A waveguide of width 4 with three bulges

x | 0 | 2 | 5 | 7 | 8 | 9 | 12 | 13 | 17 | 19 | 25
ceiling | 4 | 5 | 4 | 2 | 5 | 4 | 6 | 5 | 4 | 6 | 2
floor | 0 | −2 | −3 | −2 | −2 | −2 | −1 | −2 | −3 | −2 | −2

Two hard walls run straight between these heights, and level beyond them. Bound the eigenvalues λₙ of −∇² below the continuum.

Bounds are rounded outwards (lower ones down, upper ones up), and all levels with the potential V are rounded down. Gaps and percentages come from the printed numbers, and those over 300% keep two significant digits.

The continuum's edge is π²/16 = 0.6168503. A cross-section of width w costs at least V = π²/w², so the lowest level of −f″ + Vf is a lower bound. Trial states f(x) times the local transverse ground state instead see W = V + (π²(a² + ab + b²)/3 + (a − b)²/4)/w², where a and b are the floor's and ceiling's slopes. So every level of −f″ + Wf is an upper bound (Born–Huang).

x | w | a, b | Ww²
0 to 2 | 4 to 7 | −1, 1/2 | 5π²/4 + 9/16 = 12.90
2 to 5 | 7 | −1/3, −1/3 | 10π²/9 = 10.97
5 to 7 | 7 to 4 | 1/2, −1 | 5π²/4 + 9/16 = 12.90
7 to 8 | 4 to 7 | 0, 3 | 4π² + 9/4 = 41.73
8 to 9 | 7 to 6 | 0, −1 | 4π²/3 + 1/4 = 13.41
9 to 12 | 6 to 7 | 1/3, 2/3 | 34π²/27 + 1/36 = 12.46
12 to 13 | 7 | −1, −1 | 2π² = 19.74
13 to 17 | 7 | −1/4, −1/4 | 17π²/16 = 10.49
17 to 19 | 7 to 8 | 1/2, 1 | 19π²/12 + 1/16 = 15.69
19 to 25 | 8 to 4 | 0, −2/3 | 31π²/27 + 1/9 = 11.44

At the energy edge − κ², the solution that decays on the left starts with f′/f = κ. By Sturm, a level lies lower exactly if f has a node or ends with f′/f < −κ. In unit steps, integrate with each step's least V at κ = 0.64, and with its largest W at κ = 0.56. The integration carries unrounded values.

to x | w there | least V | f′/f | largest W | f′/f
1 | 11/2 | 0.326 | 0.467 | 0.806 | 0.670
2 | 7 | 0.201 | 0.314 | 0.426 | 0.480
3 | 7 | 0.201 | 0.234 | 0.224 | 0.267
4 | 7 | 0.201 | 0.185 | 0.224 | 0.145
5 | 7 | 0.201 | 0.151 | 0.224 | 0.055
6 | 11/2 | 0.201 | 0.126 | 0.426 | 0.165
7 | 4 | 0.326 | 0.215 | 0.806 | 0.523
8 | 7 | 0.201 | 0.172 | 2.608 | 1.449
9 | 6 | 0.201 | 0.142 | 0.372 | 0.628
10 | 19/3 | 0.246 | 0.158 | 0.346 | 0.414
11 | 20/3 | 0.222 | 0.149 | 0.311 | 0.298
12 | 7 | 0.201 | 0.125 | 0.280 | 0.211
13 | 7 | 0.201 | 0.106 | 0.403 | 0.255
14 | 7 | 0.201 | 0.090 | 0.214 | 0.129
15 | 7 | 0.201 | 0.077 | 0.214 | 0.033
16 | 7 | 0.201 | 0.066 | 0.214 | −0.057
17 | 7 | 0.201 | 0.057 | 0.214 | −0.158
18 | 15/2 | 0.175 | 0.023 | 0.320 | −0.168
19 | 8 | 0.154 | −0.030 | 0.279 | −0.232
20 | 22/3 | 0.154 | −0.087 | 0.213 | −0.427
21 | 20/3 | 0.184 | −0.121 | 0.257 | −0.836
22 | 6 | 0.222 | −0.121 | 0.318 | −4.9
23 | 16/3 | 0.274 | −0.063 | 0.402 | node
24 | 14/3 | 0.347 | 0.075 | 0.525 | –
25 | 4 | 0.453 | 0.283 | 0.715 | –

The first ends above −0.64 with no node, so no level is below 0.2072. The second has a node, so λ₁ ≤ 0.3033. These and finer steps give these levels, where with V only the first is a bound:

step | levels with V | with W
1 | 0.2159, 0.2642, 0.3297, 0.4303, 0.5388 | 0.2928, 0.4187, 0.4380, 0.5738
1/4 | 0.2240, 0.2896, 0.3417, 0.4519, 0.5671 | 0.2843, 0.3952, 0.4072, 0.5472
1/32 | 0.2263, 0.2977, 0.3461, 0.4588, 0.5766 | 0.2818, 0.3869, 0.4016, 0.5396

Cutting off a lead 1.5 widths down with a Robin wall of coefficient κ leaves a tail that costs at least its threshold minus κ². So λₙ is at least the smaller of that and the cut region's n-th level, which finite elements bound by Lehmann–Goerisch. The same functions, with tails that decay at the rate κ, give upper bounds. Binding is the edge minus the upper bound.

n | κ | lower | upper | binding/edge | gap/binding
1 | 0.605 | 0.250741 | 0.250744 | 59.4% | 0.00082%
2 | 0.5209 | 0.345346 | 0.345434 | 44.0% | 0.032%
3 | 0.4876 | 0.378998 | 0.379010 | 38.6% | 0.0050%
4 | 0.35 | 0.494292 | 0.494317 | 19.9% | 0.020%
5 | 0.09796 | 0.607185 | 0.607236 | 1.56% | 0.53%

Neumann cuts at x = 0 and 25 leave level 6 at or above 0.6788, so exactly five levels lie below the edge. Of the binding energies of the first five, in steps of 1/32, V gives 107%, 118%, 114%, 129% and 420%, and W gives 92%, 85%, 91%, 63% and nothing.